Lattice gas on the half-garnet lattice, with a hard core, V₂, V₃ and V₄

The infinite half-garnet lattice has sites (3,0,−2), (2,1,0), (−2,3,0), (0,2,1), (1,0,2), (0,−2,3), repeated with periods (4,4,4), (4,−4,4) and (−4,4,4), with metric R² = x² + y² + z². Each site has an occupation n = 0 or 1, and H = Σ V nᵢnⱼ, counting each pair once, with couplings labelled by symmetry class. No two particles may form a pair of class 1.

class | R² | example | pairs per site
1 | 6 | (2,1,0) to (0,2,1) | 2
2 | 20 | (2,1,0) to (−2,3,0) | 2
3 | 22 | (−2,3,0) to (1,0,2) | 2
4 | 38 | (6,3,0) to (1,0,2) | 4

Bound the least energy per site E₀ at each density θ from 0 to close packing, for (V₂, V₃, V₄) = (10, −3, 5) and (8, 5, 5).

With spatial averages θ = ⟨n⟩ and P = ⟨nᵢnⱼ⟩, the energy per site is E = 2V₂P₂ + 2V₃P₃ + 4V₄P₄. An inequality that holds in every state of a small cluster can be averaged over all the cluster's symmetry images. That makes it a linear constraint on these moments in any configuration, periodic or not. Below, a, b, c, … are the values on a cluster's sites, in order, and brackets give the classes of their pairs. Coexisting domains of two structures attain the chord between their points (θ, E). Kanamori's method proves a chord to be E₀ by writing E minus the chord as a sum of nonnegative terms.

For (10, −3, 5), E = 20P₂ − 6P₃ + 20P₄. A search of periodic cells suggests these structures, with moments (θ, P₂, P₃, P₄):
I: the empty lattice; (0, 0, 0, 0); E = 0
II: particles only at (0,6,−5), (3,0,−2), (−6,1,0), (0,2,1), (1,8,2), (2,−1,4), with periods (4,4,4), (−4,12,−4), (−4,−4,12) (24-site cell, space group R32); (1/4, 0, 3/16, 0); E = −9/8
III: particles only at (2,−1,−4), (−3,4,−2), (4,2,−1), (−2,−5,0), (−6,1,0), (0,2,1), (7,4,2), (0,−2,3), (−2,5,4), (4,6,5), (3,0,6), (1,0,10), with periods (8,0,−8), (0,8,−8), (8,8,8) (36-site cell, space group P3₁21); (1/3, 1/12, 1/4, 1/24); E = 1

On the triangle a (−5,0,−2), b (−2,3,0), c (1,0,2) [ab, bc in class 3; ac in a further class 6, with R² = 52], the integer N = a−b+c has ⟨N⟩ = θ and ⟨N²⟩ = 3θ − 4P₃ + 2P₆, so N(N−1) ≥ 0 gives θ − 2P₃ + P₆ ≥ 0. On the tetrahedron a (3,0,−2), b (6,3,0), c (0,2,1), d (1,0,2) [cd excluded; ad in 2; ab, ac in 3; bd in 4; bc in a further class 4′, with R² = 38], N = b+c+d−a has ⟨N⟩ = 2θ and ⟨N²⟩ = 4θ − 2P₂ − 4P₃ + 2P₄ + 2P₄′, so N(N−1) ≥ 0 gives θ − P₂ − 2P₃ + P₄ + P₄′ ≥ 0. On the tetrahedron a (−2,−5,0), b (−6,1,0), c (0,2,1), d (1,0,2) [cd excluded; ad in 4; bc in 4′; ab in 6; ac, bd in a further class 7, with R² = 54], N = a−b+c+d has ⟨N⟩ = 2θ and ⟨N²⟩ = 4θ + 2P₄ − 2P₄′ − 2P₆, so N(N−1) ≥ 0 gives θ + P₄ − P₄′ − P₆ ≥ 0. Adding these three cancels P₄′ and P₆ and leaves L₁ = 3θ − P₂ − 4P₃ + 2P₄ ≥ 0.
Chord I–II is exact, as E + (9/2)θ = (3/2)L₁ + (43/2)P₂ + 17P₄ ≥ 0.
On a (−4,−2,−3), b (−3,−4,−2), c (−5,0,−2), d (−4,2,−1), e (0,2,1), f (−1,−4,2), g (1,0,2), k (0,−2,3), add these lines, whose means follow the arrows:
  −(a + b + c + d + e + f + g + k) → −8θ
  ad + bc + bf + de + ek + fg → 6P₂
  af + bk + ce + dg → 4P₄
Over 64 allowed states the least sum is −2, so L₂ = 1 − 4θ + 3P₂ + 2P₄ ≥ 0.
On the tetrahedron a (3,0,−2), b (6,3,0), c (0,2,1), d (1,0,2) [cd excluded; ad in 2; ab, ac in 3; bd in 4; bc in 4′], N = b+c+d−a has ⟨N⟩ = 2θ and ⟨N²⟩ = 4θ − 2P₂ − 4P₃ + 2P₄ + 2P₄′, so N(N−1) ≥ 0 gives θ − P₂ − 2P₃ + P₄ + P₄′ ≥ 0. On the tetrahedron a (3,0,−2), b (−4,2,−1), c (0,2,1), d (1,0,2) [cd excluded; ad, bc in 2; ac in 3; bd in 4; ab in 7], N = b+c+d−a has ⟨N⟩ = 2θ and ⟨N²⟩ = 4θ − 2P₃ + 2P₄ − 2P₇, so N(N−1) ≥ 0 gives θ − P₃ + P₄ − P₇ ≥ 0. On the tetrahedron a (−2,−5,0), b (−6,1,0), c (0,2,1), d (1,0,2) [cd excluded; ad in 4; bc in 4′; ab in 6; ac, bd in 7], N = a−b+c+d has ⟨N⟩ = 2θ and ⟨N²⟩ = 4θ + 2P₄ − 2P₄′ − 2P₆, so N(N−1) ≥ 0 gives θ + P₄ − P₄′ − P₆ ≥ 0. On a (−5,0,−2), b (−4,2,−1), c (−2,−5,0), d (0,2,1), e (1,0,2) [ab, de excluded; bd in 2; ac, ad, be, ce in 4; ae in 6; bc, cd in 7], N = a+b+c+d+e has ⟨N⟩ = 5θ and ⟨N²⟩ = 5θ + 2P₂ + 8P₄ + 2P₆ + 4P₇, so (N−1)(N−2) ≥ 0 gives 1 − 5θ + P₂ + 4P₄ + P₆ + 2P₇ ≥ 0. Adding these four with weights 1, 2, 1 and 1 cancels P₄′, P₆ and P₇ and leaves L₃ = 1 − θ − 4P₃ + 8P₄ ≥ 0.
Chord II–III is exact, as E − ((51/2)θ − 15/2) = L₁ + 7L₂ + (1/2)L₃ ≥ 0.
On (2,1,0), (0,2,1), (1,0,2) [all pairs excluded], only one particle fits, so L₄ = 1 − 3θ ≥ 0.
Also 1/3 − θ = (1/3)L₄, so III is close-packed.

So at chemical potential μ the ground state has θ = 1/4 for −9/2 < μ < 51/2. A linear program at fixed θ also bounds E₀, starting from the range that the one-site moment leaves each term alone (Fréchet's inequalities). The table gives its bound at the θ of II and III as larger clusters are admitted, and the worst gap there, relative to |E| = 9/8 of II.

θ | 1/4 | 1/3 | gap
each term alone (Fréchet) | −3/2 | −2 | 267%
plus L on ≤ 3 sites | −3/2 | −2 | 267%
plus L on ≤ 4 sites | −9/8 | −3/2 | 222%
plus L on ≤ 5 sites | −9/8 | −1 | 178%
plus L on ≤ 8 sites | −9/8 | 1 | 0

For (8, 5, 5), E = 16P₂ + 10P₃ + 20P₄. The candidates are:
I: θ = 0, E = 0
IV: particles only where y ≡ 3 mod 4 (6-site cell, space group F222); (1/6, 0, 0, 0); E = 0
V: particles only at (0,−2,−5), (3,0,−2), (−6,1,0), (6,3,0), (0,2,1), (−1,−4,2), (2,−1,4), (4,2,7), (1,0,10), with periods (8,0,−8), (0,8,−8), (8,8,8) (36-site cell, space group P3₁21); (1/4, 0, 1/6, 0); E = 5/3
III: θ = 1/3, E = 14/3

Chord I–IV is exact, as E = 16P₂ + 10P₃ + 20P₄ ≥ 0.
On a (3,0,−2), b (2,1,0), c (−2,3,0), d (0,2,1), e (1,0,2), f (0,−2,3) [ab, bd, be, cd, de, ef excluded; ae, bc, df in 2; ad, bf, ce in 3; ac, af, cf in 4], N = a+b+c+d+e+f has ⟨N⟩ = 6θ and ⟨N²⟩ = 6θ + 6P₂ + 6P₃ + 6P₄, so (N−1)(N−2) ≥ 0 gives L₅ = 1 − 6θ + 3P₂ + 3P₃ + 3P₄ ≥ 0.
Chord IV–V is exact, as E − (20θ − 10/3) = (10/3)L₅ + 6P₂ + 10P₄ ≥ 0.
On a (3,0,−2), b (4,2,−1), c (2,1,0), d (0,2,1), e (1,0,2) [ab, ac, bc, cd, ce, de excluded; ae, bd in 2; ad, be in 3], N = a+b+c+d+e has ⟨N⟩ = 5θ and ⟨N²⟩ = 5θ + 4P₂ + 4P₃, so (N−1)(N−2) ≥ 0 gives L₆ = 1 − 5θ + 2P₂ + 2P₃ ≥ 0.
On a (0,−2,−5), b (−2,−3,−4), c (2,−1,−4), d (−4,−2,−3), e (−3,−4,−2), f (−5,0,−2), g (3,0,−2), k (−4,2,−1), l (−2,−5,0), m (−6,1,0), o (2,1,0), p (−2,3,0), r (0,2,1), s (−1,−4,2), t (−7,0,2), u (1,0,2), v (0,−2,3), w (−2,−3,4), β (−6,−1,4), γ (−4,−2,5), add:
  −2(c + β) − 4(a + b + e + g + k + l + m + o + p + r + s + t + w + γ) − 5(d + f + u + v) → −80θ
  2(ad + bc + bl + co + dk + ef + es + ft + gu + kr + lw + mp + mβ + op + rv + su + vγ + wβ) → 36P₂
  2(ae + ag + bf + dm + gr + kt + ov + sγ + tγ + uw) + dl + fp + lv + pu → 24P₃
  2(af + al + ao + bg + bk + ce + cr + dp + dt + em + fl + gp + gv + kβ + lu + lγ + mγ + os + pt + pv + rw + sβ + tw + uγ) + ds + ev + fr + ku → 52P₄
Over 7,977 allowed states the least sum is −16, so L₇ = 4 − 20θ + 9P₂ + 6P₃ + 13P₄ ≥ 0.
On the sites of L₇, add:
  −2(c + β) − 4(a + b + g + l + m + o + p + t + w + γ) − 6(e + k + r + s) − 7(d + f + u + v) → −96θ
  4(dk + ef + es + kr + rv + su) + 2(ad + bc + co + ft + gu + mβ + vγ + wβ) + bl + lw + mp + op → 44P₂
  2(ae + ag + bf + dm + gr + kt + ov + sγ + tγ + uw) + dl + fp + lv + pu → 24P₃
  3(bk + ds + em + ev + fr + ku + os + rw) + 2(af + al + ao + bg + ce + cr + dp + dt + fl + gp + gv + kβ + lu + lγ + mγ + pt + pv + sβ + tw + uγ) → 64P₄
Over 7,977 allowed states the least sum is −20, so L₈ = 5 − 24θ + 11P₂ + 6P₃ + 16P₄ ≥ 0.
On a cluster of 20 sites, optimized weights (not listed), checked on all 7,977 allowed states, give L₉ = 42 − 193θ + 79P₂ + 43P₃ + 122P₄ ≥ 0.
Chord V–III is not proved: E − (36θ − 320/43) = (842/731)L₆ + (152/731)L₇ + (42/43)L₈ + (10/731)L₉ ≥ 0 falls 14/129 short, at moments (13/43, 3/43, 8/43, 1/43) for which no structure was found.
So θ = 1/6 for 0 < μ < 20. This leaves out the structures next to an unproved chord. At θ = 1/3 the linear program's bound, with Fréchet's inequalities always kept, drops from 349/75 to 228/49 without L₃, 244/55 without L₆ and 232/51 without L₉. No other single L matters there.

The searches whose results were kept took 2 s.